Order of two Bloch levels at Γ in an orthorhombic lattice with space group Pca2₁

A particle in the infinite continuum has H = −∇² + V, with

V = 0.5 C₁ − 0.4 C₂ − 0.3 C₃ − 0.2 C₄
C₁ = cos y
C₂ = sin x sin y
C₃ = cos x sin y sin z
C₄ = sin 2z

The coordinates are the phases bᵢ·r of the cell's reciprocal basis, so ∇² = ∂x² + 0.75∂y² + 1.25∂z², with energies in units of ħ²b₁²/2m. Reciprocal vectors G = (h, j, l) have integer entries, and |G|² = h² + 0.75j² + 1.25l².

At Bloch vector k = (0, 0, 0), sector A is even under (x, y, z) → (−x + π, y, z + π) and (−x, −y, z + π). Sector B is even under (−x + π, y, z + π), and odd under (−x, −y, z + π). Bound their lowest levels, E_A and E_B, and Δ = E_B − E_A.

Bounds are rounded outwards (lower ones down, upper ones up). Percentages and bounds on Δ come from the printed numbers.

Term by term V ≥ −(0.5×1 + 0.4×1 + 0.3×1 + 0.2×1) = −1.4, and subdividing the cell proves V ≥ v = −0.878.

Sector A has symmetrized waves of kinetic energy 0, 0.75, 1.75, …, of which nine are needed.

function | kinetic energy t | mean square
f₁ = 1 | 0 | 1
f₂ = cos y | 0.75 | 1/2
f₃ = sin x sin y | 1.75 | 1/4
f₄ = cos x sin y sin z | 3 | 1/8
f₅ = cos 2y | 3 | 1/2
f₆ = sin x sin 2y | 4 | 1/4
f₇ = sin 2z | 5 | 1/2
f₈ = cos x sin 2y sin z | 5.25 | 1/8
f₉ = cos y sin 2z | 5.75 | 1/4

C₁f₁ = f₂
C₂f₁ = f₃
C₃f₁ = f₄
C₄f₁ = f₇
Vf₁ = 0.5 f₂ − 0.4 f₃ − 0.3 f₄ − 0.2 f₇
C₁f₂ = (1/2) f₁ + (1/2) f₅
C₂f₂ = (1/2) f₆
C₃f₂ = (1/2) f₈
C₄f₂ = f₉
Vf₂ = 0.25 f₁ + 0.25 f₅ − 0.2 f₆ − 0.15 f₈ − 0.2 f₉

So f₁ has energy θ = 0, and squared couplings (after normalization) w₂ = 0.5²/2 = 0.125, w₃ = 0.4²/4 = 0.04, w₄ = 0.3²/8 = 0.01125 and w₇ = 0.2²/2 = 0.02. Orthogonal to f₁ and f₂, H ≥ t + v ≥ 1.75 − 0.878 = 0.872. So E = −0.187 is a lower bound if the Schur complement of H − E on f₁ and f₂ is nonnegative. Each other function lowers that by at most the product of its couplings over t + v − E, which leaves [[a, b], [b, c]], with
a = 0.187 − 0.04/1.059 − 0.01125/2.309 − 0.02/4.309 ≥ 0.1397
c = 0.4685 − 0.03125/2.309 − 0.01/3.309 − 0.0028125/4.559 − 0.01/5.059 ≥ 0.4493
b = 0.25
As a > 0 and ac ≥ b², E_A ≥ −0.187. From above, f₁ + u f₂ has energy (0.5 u + 0.375 u²)/(1 + 0.5 u²), and u = −0.56 gives E_A ≤ −0.140.

Sector B starts at t = 0.75, 1, 1.75, …, of which eleven are needed.

function | t | mean square
g₁ = sin y | 0.75 | 1/2
g₂ = sin x | 1 | 1/2
g₃ = sin x cos y | 1.75 | 1/4
g₄ = cos x sin z | 2.25 | 1/4
g₅ = sin 2y | 3 | 1/2
g₆ = sin x cos 2y | 4 | 1/4
g₇ = cos 2x sin y | 4.75 | 1/4
g₈ = cos x cos 2y sin z | 5.25 | 1/8
g₉ = sin y sin 2z | 5.75 | 1/4
g₁₀ = sin 2x sin y sin z | 6 | 1/8
g₁₁ = sin x sin 2z | 6 | 1/4

C₁g₁ = (1/2) g₅
C₂g₁ = (1/2) g₂ − (1/2) g₆
C₃g₁ = (1/2) g₄ − (1/2) g₈
C₄g₁ = g₉
Vg₁ = −0.2 g₂ − 0.15 g₄ + 0.25 g₅ + 0.2 g₆ + 0.15 g₈ − 0.2 g₉
C₁g₂ = g₃
C₂g₂ = (1/2) g₁ − (1/2) g₇
C₃g₂ = (1/2) g₁₀
C₄g₂ = g₁₁
Vg₂ = −0.2 g₁ + 0.5 g₃ + 0.2 g₇ − 0.15 g₁₀ − 0.2 g₁₁

Here θ = 0.75, and w₂ = 0.2² = 0.04, w₄ = 0.15²/2 = 0.01125, w₅ = 0.25² = 0.0625, w₆ = 0.2²/2 = 0.02, w₈ = 0.15²/4 = 0.005625 and w₉ = 0.2²/2 = 0.02. Keeping g₁ and g₂, with E = 0.478 below 1.75 − 0.878:
a = 0.272 − 0.01125/0.894 − 0.0625/1.644 − 0.02/2.644 − 0.005625/3.894 − 0.02/4.394 ≥ 0.2078
c = 0.522 − 0.125/0.394 − 0.02/3.394 − 0.025625/4.644 ≥ 0.1933
b = −0.2
As a > 0 and ac ≥ b², E_B ≥ 0.478. From above, g₁ + u g₂ has energy (0.75 − 0.4 u + u²)/(1 + u²), and u = 0.55 gives E_B ≤ 0.640.

So far 0.618 ≤ Δ ≤ 0.827, which already puts A lower. Now let P project on a sector's n functions of least kinetic energy, listed above or not. Ritz's upper bound ignores the rest. Schur's lower bound keeps the couplings to them, but lowers V to −0.878 among them. Aronszajn's lowers W = V + 0.878 ≥ 0 to WP(PWP)⁻¹PW, and also bounds the second level, which Temple's inequality needs.

sector | n | Ritz (upper) | Schur | Aronszajn | Temple | (upper − best lower)/splitting | time
A | 1 | 0.00 | −0.44 | −0.36 | −0.68 | 48% | 4 ms
A | 3 | −0.158 | −0.172 | −0.172 | −0.202 | 1.9% | 4 ms
A | 8 | −0.1647 | −0.1697 | −0.1697 | −0.1862 | 0.67% | 4 ms
A | 19 | −0.168973 | −0.169075 | −0.169072 | −0.169633 | 0.013% | 7 ms
A | 42 | −0.1690594 | −0.1690625 | −0.1690625 | −0.1690989 | 0.00042% | 10 ms
B | 1 | 0.75 | 0.05 | 0.10 | no bound | 88% | 5 ms
B | 3 | 0.609 | 0.555 | 0.560 | 0.337 | 6.6% | 5 ms
B | 8 | 0.5821 | 0.5721 | 0.5724 | 0.4849 | 1.3% | 5 ms
B | 18 | 0.57417 | 0.57368 | 0.57370 | 0.56713 | 0.063% | 7 ms
B | 40 | 0.5737496 | 0.5737422 | 0.5737422 | 0.5735358 | 0.0010% | 10 ms

Hence 0.7428016 ≤ Δ ≤ 0.7428121, and A is lower. Among all the levels at this k (uncertified), E_A is band 1 and E_B is band 2.

First-order perturbation theory gives Δ = 0.75. Second order gives 0 − 0.125/0.75 − 0.04/1.75 − 0.01125/3 − 0.02/5 ≈ −0.197 for A, which is provably too low, by about 3.8% of |Δ|. For B it gives 0.75 − 0.04/0.25 − 0.01125/1.5 − 0.0625/2.25 − 0.02/3.25 − 0.005625/4.5 − 0.02/5 ≈ 0.543, which is provably too low, by about 4.1% of |Δ|.

Against E_A ≈ −0.169062 (from a more precise calculation), at n = 8 the Ritz value, −0.164778, is 0.004284 too high and the Schur bound, −0.169672, is 0.000610 too low. The omitted part of the state has mean kinetic energy 5.1 and mean potential −0.27 (uncertified), where the bound assumes −0.878. Giving every omitted function the least of their kinetic energies, 4.75, makes the Schur bound −0.170131, which multiplies its error by 1.8. Using the floor −1.4 instead makes the Schur bound −0.170331, which multiplies its error by 2.1.